Bottom of the lowest band, from local energies, in an oblique lattice with plane group p2

A particle in the infinite continuum has H = −∇² + V, where

V = −0.4 C₁ + 0.3 C₂ + 0.3 C₃
C₁ = cos x
C₂ = cos y
C₃ = cos(x + y)

The coordinates are the phases bᵢ·r of the cell's reciprocal basis, so ∇² = ∂x² + 0.5∂x∂y + 1.25∂y², with energies in units of ħ²b₁²/2m. Reciprocal vectors G = (h, j) have integer entries, and |G|² = h² + 0.5hj + 1.25j². Bound the least energy E₀, which is measured from V's mean.

Bounds are rounded outwards (lower ones down, upper ones up). Percentages come from the printed numbers.

Term by term, V ≥ v = −(0.4×1 + 0.3×1 + 0.3×1) = −1. To improve on E₀ ≥ −1, write H = (∇ + ∇S)†·(∇ + ∇S) + ε, with S real and periodic. Here ε = V + ∇²S − |∇S|² is the local energy of exp(−S). The first term is nonnegative and annihilates exp(−S), so min ε ≤ E₀ ≤ max ε (Barta).

Build S from C₁, C₂ and C₃. Each symmetrized wave C below has −∇²C = tC, so its coefficient in ∇Cᵢ·∇Cⱼ is that in CᵢCⱼ times (tᵢ + tⱼ − t)/2.

wave | t | size at most
C₁ | 1 | 1
C₂ | 1.25 | 1
C₃ | 2.75 | 1
C₄ = cos(x − y) | 1.75 | 1
C₅ = cos 2x | 4 | 1
C₆ = cos 2y | 5 | 1
C₇ = cos(2x + y) | 6.25 | 1
C₈ = cos(x + 2y) | 7 | 1
C₉ = cos(2x + 2y) | 11 | 1

C₁² = 1/2 + (1/2) C₅, so |∇C₁|² = 1/2 − (1/2) C₅
C₁C₂ = (1/2) C₄ + (1/2) C₃, so ∇C₁·∇C₂ = (1/8) C₄ − (1/8) C₃
C₁C₃ = (1/2) C₂ + (1/2) C₇, so ∇C₁·∇C₃ = (5/8) C₂ − (5/8) C₇
C₂² = 1/2 + (1/2) C₆, so |∇C₂|² = 5/8 − (5/8) C₆
C₂C₃ = (1/2) C₁ + (1/2) C₈, so ∇C₂·∇C₃ = (3/4) C₁ − (3/4) C₈
C₃² = 1/2 + (1/2) C₉, so |∇C₃|² = 11/8 − (11/8) C₉

For S = s₁C₁ + s₂C₂ + s₃C₃, ε has mean −0.5 s₁² − 0.625 s₂² − 1.375 s₃², and its terms include C₁ times −0.4 − s₁ − 1.5 s₂s₃, C₂ times 0.3 − 1.25 s₂ − 1.25 s₁s₃ and C₃ times 0.3 − 2.75 s₃ + 0.25 s₁s₂.

The coefficients −0.4, 0.24 and 6/55 would make ∇²S cancel V. Tuned for a term-by-term estimate, S = −0.38 C₁ + 0.27 C₂ + 0.099 C₃ gives
ε = −0.131238875 − 0.060095 C₁ + 0.009525 C₂ + 0.0021 C₃ + 0.02565 C₄ + 0.0722 C₅ + 0.0455625 C₆ − 0.047025 C₇ + 0.040095 C₈ + 0.013476375 C₉.
The waves add up to at most 0.3158 in size, so E₀ ≥ −0.448.

Tuned for the true minimum, S = −0.33 C₁ + 0.24 C₂ + 0.072 C₃ gives
ε = −0.097578 − 0.09592 C₁ + 0.0297 C₂ + 0.0822 C₃ + 0.0198 C₄ + 0.05445 C₅ + 0.036 C₆ − 0.0297 C₇ + 0.02592 C₈ + 0.007128 C₉.
At (π/2, π/2), ε ≈ −0.243, and subdivision proves −0.255 ≤ ε ≤ 0.18 everywhere.

Since min ε is concave in S, it can be maximized numerically, and then proved by subdivision. The listed waves join S in order of their terms' sizes in the last ε above. The shortfall is measured from the upper end of −0.149856 ≤ E₀ ≤ −0.149855, which Ritz's method and a Schur complement give in 454 fully symmetric functions (the ground state is positive, so it has that symmetry).

waves in S | rounded coefficients of C₁, C₂, C₃ | E₀ ≥ | relative shortfall | time
C₁, C₂ and C₃ | −0.33, 0.24, 0.071 | −0.255 | 70% | 44 ms
+ C₅, C₆ | −0.37, 0.27, 0.077 | −0.209 | 39% | 36 ms
+ C₄, C₇, C₈, C₉ | −0.40, 0.27, 0.088 | −0.171 | 14% | 76 ms
+ 9 more from the previous row's ε | −0.42, 0.27, 0.094 | −0.1534 | 2.4% | 0.1 s
+ 18 more from the previous row's ε | −0.42, 0.28, 0.094 | −0.15006 | 0.14% | 0.4 s

Second-order perturbation theory gives −0.4²×(1/2)/1 − 0.3²×(1/2)/1.25 − 0.3²×(1/2)/2.75 ≈ −0.1324, which is provably too high, by about 12% of |E₀|.

Scale V by λ, and compare the first row's bound and relative shortfall with those of the Schur complement on the 5 functions of least t, which lowers λV among the rest to a floor proved afresh for each λ. Barta's bounds use the unrounded coefficients.

λ | E₀ at most | floor of λV | rounded coefficients in S | Barta | Schur
0.25 | −0.00866122 | −0.25 | −0.10, 0.063, 0.025 | −0.01826 (111%) | −0.00866156 (0.0039%)
1 | −0.149855 | −1 | −0.33, 0.24, 0.071 | −0.255 (70%) | −0.15029 (0.29%)
4 | −1.83 | −4 | −0.83, 0.64, 0.15 | −2.09 (14%) | −2.01 (9.8%)
16 | −11.42 | −16 | −1.8, 1.4, 0.30 | −11.72 (2.6%) | −15.2 (33%)

Barta's bound is the higher only at λ = 16.